Temple and Schur bounds for Mn₄ as a square with coupled diagonals

All 4 sites are Mn³⁺ (s = 2). H = Σ J Sᵢ·Sⱼ over 6 bonds (model values, cm⁻¹):
J = 11 on 2–4
J = 9 on 1–3
J = 4 on 1–2, 1–4, 2–3
J = 3 on 3–4
Bound E(S), the lowest energy of total spin S, and find the ground state's spin.

Bounds are rounded outwards (lower ones down, upper ones up), and the terms of Schur's sum are rounded up. Errors and differences come from the printed numbers.

With S(…) summing spins, H is H₀ = 9 S₁·S₃ + 11 S₂·S₄ + 4 S(1,3)·S(2,4) plus V = −S₃·S₄. If S(1,3) and S(2,4) have spins a and b, H₀ has Kambe's levels ε = 2.5 a(a+1) + 3.5 b(b+1) + 2 S(S+1) − 120. Also −S₃·S₄ ≥ −2×2 = −4.

By Weyl, a sector's nth level is at least its nth ε − 4; ρ is this bound for n = 2. Its first Kambe state has ⟨H⟩ = η ≥ E, where each bond of V adds J × projection factors × the dot product of the groups it joins. V's squared elements w to other states follow from 6j symbols, and only nonzero ones are listed. Temple gives E ≥ η − Σw/(ρ − η) if η < ρ. The Schur complement gives E ≥ L if L < ρ and Σ w/(ε − 4 − L) ≤ η − L.

S = 0, 5 multiplets: (a, b) = (0, 0) at ε = −120, (1, 1) at −108, (2, 2) at −84, (3, 3) at −48, …
  η = −120 + 0 = −120, and ρ = −112.
  To (1, 1) at −108: w = 12
  Temple: E ≥ −120 − 12/8 ≥ −121.500.
  Schur: L = −121.292 works, as 12/9.292 ≤ 1.2915 ≤ 1.292.

S = 1, 12 multiplets: (a, b) = (1, 0) at ε = −111, (0, 1) at −109, (1, 1) at −104, (2, 1) at −94, …
  η = −111 + 0 = −111, and ρ = −113.
  To (0, 1) at −109: w = 4
  To (1, 1) at −104: w = 1
  To (2, 1) at −94: w = 7
  Temple fails, as η ≥ ρ.
  Schur: L = −114.414 works, as 4/1.414 + 1/6.414 + 7/16.414 ≤ 2.8289 + 0.156 + 0.4265 = 3.4114 ≤ 3.414.

Diagonalization certifies −120.90797 ≤ E(0) ≤ −120.90796. Errors from that upper end, relative to η − E ≈ −120 + 120.90796 = 0.90796, with Schur and Ritz keeping the lowest Kambe states exactly:
  Weyl: ≥ −124 (341%)
  Temple: ≥ −121.500 (65%)
  1 state: ≥ −121.292 (42%), ≤ −120 (100%)
  2 states: ≥ −120.9101 (0.24%), ≤ −120.895 (1.4%)
  3 states: ≥ −120.90797 (<0.01%), ≤ −120.90795 (<0.01%)
Second-order perturbation theory, −120 − 12/12 ≈ −121.000, is too low by 10% of η − E.

For other spins Weyl gives E(2) ≥ −100 from (1, 1), E(3) ≥ −78 from (2, 1), E(4) ≥ −48 from (2, 2), and no less for the rest. So S = 0 is lowest, by between −114.414 + 120.90796 = 6.49396 and −111 + 120.90797 = 9.90797 cm⁻¹.